Magnetization steps of spins 1 on a triangulated polyhedron with 18 vertices

All 18 sites have spin s = 1. H = Σ J Sᵢ·Sⱼ over 48 bonds:
J = 1 on the path 1–2–…–18, 1–3, 1–5, 1–6, 2–4, 2–6, 3–5, 4–6, 4–8, 4–9, 5–7, 5–9, 6–8, 7–9, 7–11, 7–12, 8–10, 8–12, 9–11, 10–12, 10–14, 10–17, 11–13, 11–14, 12–17, 13–15, 13–16, 13–17, 14–17, 14–18, 15–18, 16–18
Bound the lowest energy E(S) of each total spin. With M the total Sᶻ, which M are provably the ground state's in H − hM?

Bounds on E(S) are rounded outwards (lower ones down, upper ones up), and the largest ε is rounded up. Gaps, steps and percentages come from the printed numbers.

The polarized state has E(18) = 48×1 = 48. A magnon Σ uᵢS⁻ᵢ lowers this by ε if εuᵢ = Σⱼ J sⱼ(uᵢ − uⱼ). Here Σⱼ J sⱼ is 4 on {1,2,3,15,16,18} and 6 on {4…14,17}, which leads to ε(ε − 2)(ε − 4)(ε − 6)(ε² − 8ε + 4)(ε³ − 18ε² + 105ε − 199)²(ε³ − 20ε² + 129ε − 267)² = 0. The largest ε is the top root of ε³ − 20ε² + 129ε − 267, just under 8.6997 (2-fold). With each spin split into 2s spins 1/2, magnons are bosons whose hard cores and SᶻSᶻ repulsion (J > 0) only raise the energy, so E(18 − k) ≥ 48 − 8.6997k, and ε is the saturation field.

For S = 16, split H − 9M into solvable pieces, whose minima add up to a lower bound. S(A) sums the spins on the sites A. M′ is a piece's own M:
  0.5 S(1,2,6)² − 3M′ is least at spin 2: 0.5×6 − 3×2 = −3; likewise S(1,3,5)², S(2,3,4)², S(13,15,16)², S(14,15,18)² and S(16,17,18)²
  0.25 S(4,5,6)² − 1.5M′ is least at spin 2: 0.25×6 − 1.5×2 = −1.5; likewise S(13,14,17)²
  0.25 S(4,5,9)² − 1.5M′ is least at spin 2: 0.25×6 − 1.5×2 = −1.5; likewise S(4,6,8)², S(5,6,7)², S(10,14,17)², S(11,13,14)² and S(12,13,17)²
  0.25 S(4,8,9)² − 1.5M′ is least at spin 2: 0.25×6 − 1.5×2 = −1.5; likewise S(5,7,9)², S(6,7,8)², S(10,11,14)², S(10,12,17)² and S(11,12,13)²
  0.25 S(7,8,12)² − 1.5M′ is least at spin 2: 0.25×6 − 1.5×2 = −1.5; likewise S(7,9,11)², S(7,11,12)², S(8,9,10)², S(8,10,12)² and S(9,10,11)²
Bonds in several pieces get their full J: 2×0.5 = 1 on 4–5, 4–8, 7–8, 7–11 (and bonds equivalent by symmetry). The pieces' fields total 2×3 = 6 on 1, 2, 3, 15, 16, 18; 3 + 4×1.5 = 9 on 4, 5, 6, 13, 14, 17; 6×1.5 = 9 on 7…12. The field missing on single spins costs at most 6×3×1 = 18. Subtract the squares' s(s+1) terms, 48. The sum is −6×3 − 2×1.5 − 6×1.5 − 6×1.5 − 6×1.5 − 18 − 48 = −114, so at M = S, E(S) ≥ −114 + 9S.

A moment bound minimizes ⟨H⟩ requiring only ⟨O†O⟩ ≥ 0 for spin polynomials O of a given degree, and that S² acts as S(S+1) in the moments used. From degree 2 it also uses two facts about a sector's lowest state: ⟨[H, Sᵢ·Sⱼ×Sₖ]⟩ = 0, and ⟨[O, [H, O]]⟩ ≥ 0 for O = Σ c Sᵢ·Sⱼ. At S = 16 the sizes are 21 (<0.1 s) and 1116 (4 s) moments. Certified bounds on E(S), with the pieces retuned for each S:
S | multiplets | magnons ≥ | pieces ≥ | degree 1 ≥ | degree 2 ≥ | trial ≤
17 | 17 | 39.300 | 39.000 | 17.139 | 39.055 | 39.301
16 | 153 | 30.600 | 30.000 | 9.652 | 30.754 | 31.142
15 | 951 | 21.900 | 21.000 | 2.663 | 23.045 | 23.551
14 | 4539 | 13.201 | 12.000 | −3.838 | 15.900 | 16.487
13 | 17,595 | 4.501 | 5.000 | −9.861 | 9.300 | 9.968
12 | 57,324 | −4.199 | −2.000 | −15.415 | 3.231 | 3.964
11 | 160,548 | −12.898 | −8.500 | −20.509 | −2.319 | −1.520
10 | 392,598 | −21.598 | −14.000 | −25.152 | −7.363 | −6.497
9 | 847,382 | −30.298 | −19.500 | −29.351 | −11.913 | −10.985
8 | 1,626,322 | −38.997 | −24.000 | −33.112 | −15.982 | −15.053
7 | 2,787,966 | −47.697 | −28.000 | −36.442 | −19.582 | −18.588
6 | 4,276,350 | −56.397 | −32.000 | −39.345 | −22.725 | −21.820
5 | 5,860,206 | −65.097 | −35.500 | −41.826 | −25.419 | −24.494
4 | 7,131,024 | −73.796 | −38.667 | −43.889 | −27.665 | −26.753
3 | 7,596,144 | −82.496 | −41.500 | −45.536 | −29.461 | −28.571
2 | 6,857,307 | −91.196 | −44.000 | −46.769 | −30.798 | −29.938
1 | 4,805,595 | −99.895 | −46.000 | −47.590 | −31.673 | −30.858
0 | 1,730,787 | −108.595 | −48.000 | −48.001 | −32.097 | −31.329

Relative to the spectrum's width, about 48 + 31.329 = 79.329, the worst gaps to the trial energies are 97.4% for magnons (at S = 0), 21% for pieces (at S = 0), 28% for degree 1 (at S = 17) and 1.3% for degree 2 (at S = 7).

M = S is lowest wherever its trial energy − hS is below the lower bound − hS′ of every other spin S′. That proves these steps below saturation:
  M = 16 between h = 31.142 − 23.045 = 8.097 and 39.3 − 31.142 = 8.158
  M = 17 between h = 39.301 − 30.754 = 8.547 and 48 − 39.301 = 8.699
The widest of these, at 17/18 of the full M, spans 1.7% of the saturation field. The table leaves M = 0, 1, 2, 3, 4, 5, 6, 7, 8, 9, 10, 11, 12, 13, 14 and 15 undecided.